Anisotropic two-photon Rabi model: lowest level of a sector

A doublet (σz = ±1, σ₊ = σ₋† = |↑⟩⟨↓|) couples to an untruncated oscillator a. In units of a's quantum,
H = a†a + 0.25σz + 0.2(a²σ₊ + a†²σ₋) + 0.6(a†²σ₊ + a²σ₋).
Enclose the lowest energy E among the states that H connects to |0,↓⟩ (no quanta).

Bounds are rounded outwards (lower ones down, upper ones up). Gaps, misses and percentage errors come from the printed numbers.

a²σ₊ annihilates |0,↓⟩, and a†²σ₊ and a†²σ₋ alternately generate |0,↓⟩, |2,↑⟩, |4,↓⟩, |6,↑⟩, |8,↓⟩, …. In this chain d(n) = ⟨n|H|n⟩ and β(n) = ⟨n−1|H|n⟩², counting sites from 0.
|4j,↓⟩: d(2j) = 4j − 0.25, β(2j) = 0.04(4j)(4j−1).
|4j+2,↑⟩: d(2j+1) = (4j+2) + 0.25 = 4j + 2.25, β(2j+1) = 0.36(4j+2)(4j+1).
Thus d = −0.25, 2.25, 3.75, 6.25, 7.75, 10.25, 11.75, 14.25, … and β = 0, 0.72, 0.48, 10.8, 2.24, 32.4, 5.28, 65.52, ….

For any weight q > 0, a link can lower the energy by at most qψ(n)² + (β/q)ψ(n−1)², by a completed square. So H ≥ diag R, with R(n) = d(n) − q(n) − β(n+1)/q(n+1) and q(0) = 0. The weights q(2j) = 0.4(4j) and q(2j+1) = 0.9(4j+2) give
R(2j) = 4j − 0.25 − 0.4(4j) − 0.4(4j+1) = 0.8j − 0.65,
R(2j+1) = 4j + 2.25 − 0.9(4j+2) − 0.1(4j+3) = 0.15.
So R = −0.65, 0.15, 0.15, 0.15, 0.95, … and E ≥ R(0) = −0.65.

Now keep sites 0 to 5 exact. For the tail, q(2j) = 0.5(4j) and q(2j+1) = 0.9(4j+2) give
R(2j) = 4j − 0.25 − 0.5(4j) − 0.4(4j+1) = 0.4j − 0.65,
R(2j+1) = 4j + 2.25 − 0.9(4j+2) − 0.08(4j+3) = 0.08j + 0.21.
Beyond site 5, R(n) ≥ R(7) = 0.45 ≥ x = −0.528, so there the pivots of H − x, eliminated inwards by p(n) = d(n) − x − β(n+1)/p(n+1), are at least q(n). From q(6) = 6, rounding down:
p(5): 10.778 − 5.28/6 → 9.898
p(4): 8.278 − 32.4/9.898 → 5.0046
p(3): 6.778 − 2.24/5.0046 → 6.3304
p(2): 4.278 − 10.8/6.3304 → 2.5719
p(1): 2.778 − 0.48/2.5719 → 2.5913
p(0): 0.278 − 0.72/2.5913 → 0.0001
All are positive, so E ≥ −0.528. The state ψ = (500, −164, 44, −23, 6, −3) has Σψ² = 279406 and Σdψ² = −62500 + 60516 + 7260 + 3306.25 + 279 + 92.25 = 8953.5, and the links subtract 2(82000√0.72 + 7216√0.48 + 1012√10.8 + 138√2.24 + 18√32.4) ≥ 156426, so ⟨H⟩ ≤ (8953.5 − 156426)/279406 ≤ −0.5278.

The coupling lowers the level by S = d(0) − E ≈ 0.278. Each row is a separate certificate, whose pivots keep more digits than the worked ones.
last site kept | lower (pivots) | upper (chain cut there) | gap/S | time
1 | −0.534 | −0.510 | 0.086 | 4 ms
2 | −0.5302 | −0.5208 | 0.034 | 3 ms
4 | −0.52793 | −0.52754 | 0.0014 | 4 ms
5 | −0.527862 | −0.527819 | 1.5e-4 | 4 ms
7 | −0.5278522 | −0.5278503 | 6.8e-6 | 4 ms
9 | −0.527851803 | −0.527851722 | 2.9e-7 | 4 ms

The bound −0.65 misses by 44% of S, of which 69% is ⟨R⟩ − R(0) and 31% the dropped squares. Uncertified, ⟨a†a⟩ ≈ 0.233 and ⟨σz⟩ ≈ −0.804.

Second-order perturbation theory about site 0 gives −0.25 − 0.72/2.5 ≈ −0.5380, which is too low by 3.7% of S. Fourth order adds (0.72/2.5²)(0.72/2.5 − 0.48/4) ≈ 0.0194, and the sum, −0.5186, is too high by 3.3% of S. Without the odd links (rotating-wave approximation) the lowest level is the unpaired |0,↓⟩, at −0.25, which is too high by 100% of S.